A ground-state bootstrap for a spin-½ chain with XIX and XZ terms

Each site n ∈ ℤ has a spin ½, with Pauli matrices Xₙ, Yₙ, Zₙ, and

H = Σₙ [XₙXₙ₊₂ − 0.5 XₙZₙ₊₁].

Without a trial state, bound ⟨XₙZₙ₊₁⟩ and the energy per site, e, in every translation-invariant ground state.

Bounds are rounded outwards (lower ones down, upper ones up). Widths and percentages come from the printed bounds.

A ground state is stationary and no local operator A can lower its energy, so ⟨[H, A]⟩ = 0 and ⟨A†[H, A]⟩ ≥ 0. Here

[H, Xₙ] = 2i(−0.5Xₙ₋₁Yₙ),
[H, Yₙ] = 2i(0.5Xₙ₋₁Xₙ − 0.5ZₙZₙ₊₁ + Xₙ₋₂Zₙ + ZₙXₙ₊₂),
[H, Zₙ] = 2i(0.5YₙZₙ₊₁ − Xₙ₋₂Yₙ − YₙXₙ₊₂).

A semidefinite program over locally translation-invariant density matrices on four spins gives only ⟨XₙZₙ₊₁⟩ ≥ −0.708. Each line adds one equation, or the real part of one inequality, rescaled and with its strings translated to the origin. It was picked for its gain and brevity, from up to 12 violated ones tried at that step. Its value at the previous optimum and the program's new bound follow. Any last steps that gained almost nothing are left out.
- A = Y₂ − 3iX₁X₂: ⟨10X₁Z₂ − 2X₁X₃⟩ ≥ 3 (was −7.07), and now ⟨XₙZₙ₊₁⟩ ≥ 0.101.
- A = 3X₂ + iX₁Y₂: ⟨6X₁Z₂ − 2X₁X₃⟩ ≥ 3 (was 2.60), and now ⟨XₙZₙ₊₁⟩ ≥ 0.171.
- A = 3X₁ − iY₁X₂: ⟨5X₁Z₂ + X₁X₃⟩ ≥ 0 (was −0.13), and now ⟨XₙZₙ₊₁⟩ ≥ 0.187.

Starting afresh from e ≤ 1.113:
- A = Z₁ − iX₁Y₂ − 2iY₁Z₂: ⟨12X₁Z₂ − 2Y₁Y₂ + 5Z₁X₂ − 22X₁X₃ − 2Z₁Z₃ + 4X₁Z₄ + 4Z₁X₄⟩ ≥ 2 (was −32.19), and now e ≤ 0.282.
- A = X₁Z₂ + 2Y₁Y₂ + 2Z₁X₂: ⟨X₁Z₂ − 8Z₁X₂ − 24X₁X₃ + 2Z₁Z₃ − 8X₁Z₄ − 4Z₁X₄⟩ ≥ 0 (was −23.18), and now e ≤ 0.079.
- A = 2X₂ + iX₁Y₂: ⟨7X₁Z₂ − 4X₁X₃⟩ ≥ 4 (was −3.17), and now e ≤ −0.186.
The short conditions tried left ⟨XₙZₙ₊₁⟩ ≤ 0.708 almost or wholly unchanged.

The state may be averaged over complex conjugation and over the Pauli strings that commute with H, which settles many equations. With the remaining ones that fit the window (for single strings A within it), and the inequalities of all A on k adjacent spins, the bounds are as follows. Widths are those of e, relative to the estimate |e| ≈ 1.06153 from the trial state below.

spins | k | equations | ⟨XₙZₙ₊₁⟩ | e | width / |e| | time
3 | 1 | 0 | −0.001 to 0.708 | −1.113 to 0.001 | 105% | 0.06 s
4 | 2 | 0 | 0.229 to 0.708 | −1.113 to −0.288 | 78% | 0.08 s
5 | 3 | 8 | 0.235 to 0.611 | −1.074 to −0.465 | 57% | 0.3 s
6 | 4 | 24 | 0.239 to 0.610 | −1.074 to −0.571 | 47% | 5 s

A matrix-product state of bond dimension 32 has ⟨XₙZₙ₊₁⟩ = 0.2423 and proves e ≤ −1.06153. On six spins:

conditions | ⟨XₙZₙ₊₁⟩
equations only | −0.610 to 0.610
equations, k = 1 | −0.001 to 0.610
equations, k = 2 | 0.229 to 0.610
equations, k = 3 | 0.236 to 0.610
equations, k = 4 | 0.239 to 0.610
e ≤ −1.06153 only | 0.180 to 0.421
equations, k = 4, e ≤ −1.06153 | 0.239 to 0.320

The interval from commutators, of width 0.371, is 1.5 times wider than the one from the trial energy, of width 0.241. On six spins positivity alone gives e ≥ −1.074, and commutators add nothing to these digits. Without a trial state, the best bounds are 0.239 ≤ ⟨XₙZₙ₊₁⟩ ≤ 0.610 and −1.074 ≤ e ≤ −0.571. They come from the first table's row for six spins. The programs' certificates are not printed.